A spin glass with unequal bonds on the kagome lattice, repeating every 27 sites

The infinite kagome lattice consists of the integer points (x, y) with x and y not both even, with metric R² = x² + xy + y². Spins σ = ±1 have H = −Σ J σσ′, with bonds on the pairs at R² = 1. The couplings have periods (6,0) and (0,6). A cell's sites are a (1,0), b (3,0), c (5,0), d (0,1), e (1,1), f (2,1), g (3,1), h (4,1), i (5,1), j (1,2), k (3,2), l (5,2), m (0,3), n (1,3), o (2,3), p (3,3), q (4,3), r (5,3), s (1,4), t (3,4), u (5,4), v (0,5), w (1,5), x (2,5), y (3,5), z (4,5), A (5,5). Two letters name a bond, which may cross into the next cell. Unless listed, J = 1.

Sample 1: J = −1 on ad, bf, bg, ch, cv, cA, de, di, ef, fg, fj, hi, kp, mn, no, os, pt, ru, sv, ty, vw; J = −2 on by, uz; J = 2 on bz, ci, dl, jn, ko, op, vA; J = −3 on ae, hk, jm, mr, mu, yz; J = 3 on gh, lq, pq.
Sample 2: J = −1 on ae, fj, gh, il, lq, mu, no, ns, pq, qt, sv, tx, uz; J = −2 on wx; J = 2 on bg, ef, jn, ko, lr, sw, vA; J = −3 on di, ej, gk, op, qr, yz, zA; J = 3 on ad, bf, bz, dl, fg, kp, os, pt.
Sample 3: J = −1 on dl, hi, qt, ty, xy; J = −2 on kp; J = 2 on ae, ef, fj, ko, qr; J = −3 on jm, mr, vw; J = 3 on lr, ns, op, vA, wx.
Sample 4: J = −1 on cv, il, op, os, zA; J = −2 on bg; J = 2 on ax, bz, cA, ej, gh, gk, jm, pq, pt, tx; J = −3 on ci, uA, vA, yz; J = 3 on aw, by, hk, ko, qr, sw, xy.

Bound each sample's ground-state energy per cell, E₀, over all configurations of the infinite lattice.

Per cell, E = −S + 2W, where S is the sum of the strengths |J|, and W is that sum over the broken (positive) terms. A loop with a negative product of J is frustrated: it must break a bond. If such loops are weighted so that those through each term add to at most its strength, their total weight is at most W. Those tried here repeat no letter, and loops must close in the infinite lattice.

Sample 1 has S = 81. Its shortest candidates have 3 terms (ade, bfg, dil, ghk, kop, mru, pqt, txy, uzA), and the best weights give W ≥ 9. Breaking ad, bf, di, gk, kp, pt, ru, tx, uA in every cell would pay for these, but gives bghcAz no break. Allowing up to 6, 7, 8, 9, 10 terms (14, 41, 107, 197, 279 candidates) gives 9, 9, 19/2, 19/2, 10.
The certificate puts weight 1 on ade, bfg, ghk, kop, mru, pqt, txy, uzA, dihkopql, aejmrlicvw. So E₀ ≥ −81 + 2·10 = −61.
Setting σ = +1 only on a, c, f, i, k, m, o, v, z, A, and reversing all spins with each step of (0,6), breaks bg, de, gk, il, op, pt, ru, ty, uA, so W = 10 and E₀ = −61. The shortest loops proved 90% of W.

Sample 2 has S = 92. Its shortest candidates have 3 terms (ade, awx, byz, kop, mru, svw, txy), and the best weights give W ≥ 8. Breaking ae, aw, by, ko, mr, sv, tx in every cell would pay for these, but gives hilqpk no break. Allowing up to 6, 7, 8, 9 terms (14, 43, 111, 201 candidates) gives 9, 37/4, 29/3, 10.
The certificate puts weight 1 on ade, awx, byz, kop, mru, svw, txy, fgkonj, ghilrqpk, chkptqldi. So E₀ ≥ −92 + 2·10 = −72.
Setting σ = −1 only on b, e, f, g, i, o, q, s, w, z breaks aw, by, ci, de, hi, ko, mu, tx, vw, so W = 10 and E₀ = −72. The shortest loops proved 80% of W.

Sample 3 has S = 76. Its shortest candidates have 3 terms (chi, dil, jmn, kop, mru, pqt, svw), and the best weights give W ≥ 8. Breaking ch, di, jn, ko, mu, pq, sv in every cell would pay for these, but gives aefbyx no break. Allowing up to 6, 7, 8 terms (10, 37, 111 candidates) gives 9, 28/3, 10.
The certificate puts weight 2 on kop; 1 on chi, dil, jmn, mru, pqt, svw, aefbzytx, aefgbyxw. So E₀ ≥ −76 + 2·10 = −56.
Setting σ = +1 only on m, t, w, x breaks aw, ax, dl, hi, kp, mn, mu, pt, sw, so W = 10 and E₀ = −56. The shortest loops proved 80% of W. A ground state can break terms with spare strength only at zero density, and here these are ad, cv, cA, de, ej, fj, gh, gk, hk, jm, lq, lr, mr, no, ns, op, os, qr, uz, uA, vw, vA, wx, zA.

Sample 4 has S = 87. Its shortest candidates have 3 terms (bfg, byz, chi, dil, kop, nos), and the best weights give W ≥ 7. Breaking bf, bz, ch, di, kp, no in every cell would pay for these, but gives qruzyt no break. Allowing up to 6 terms (8 candidates) gives 8.
The certificate puts weight 2 on byz; 1 on bfg, chi, dil, kop, nos, qruzyt. So E₀ ≥ −87 + 2·8 = −71.
Setting σ = +1 only on c, g, h, k, o, A breaks fg, hi, il, kp, no, yz, so W = 8 and E₀ = −71. The shortest loops proved 88% of W.

All this took 0.5 s, with the cell's loops already listed.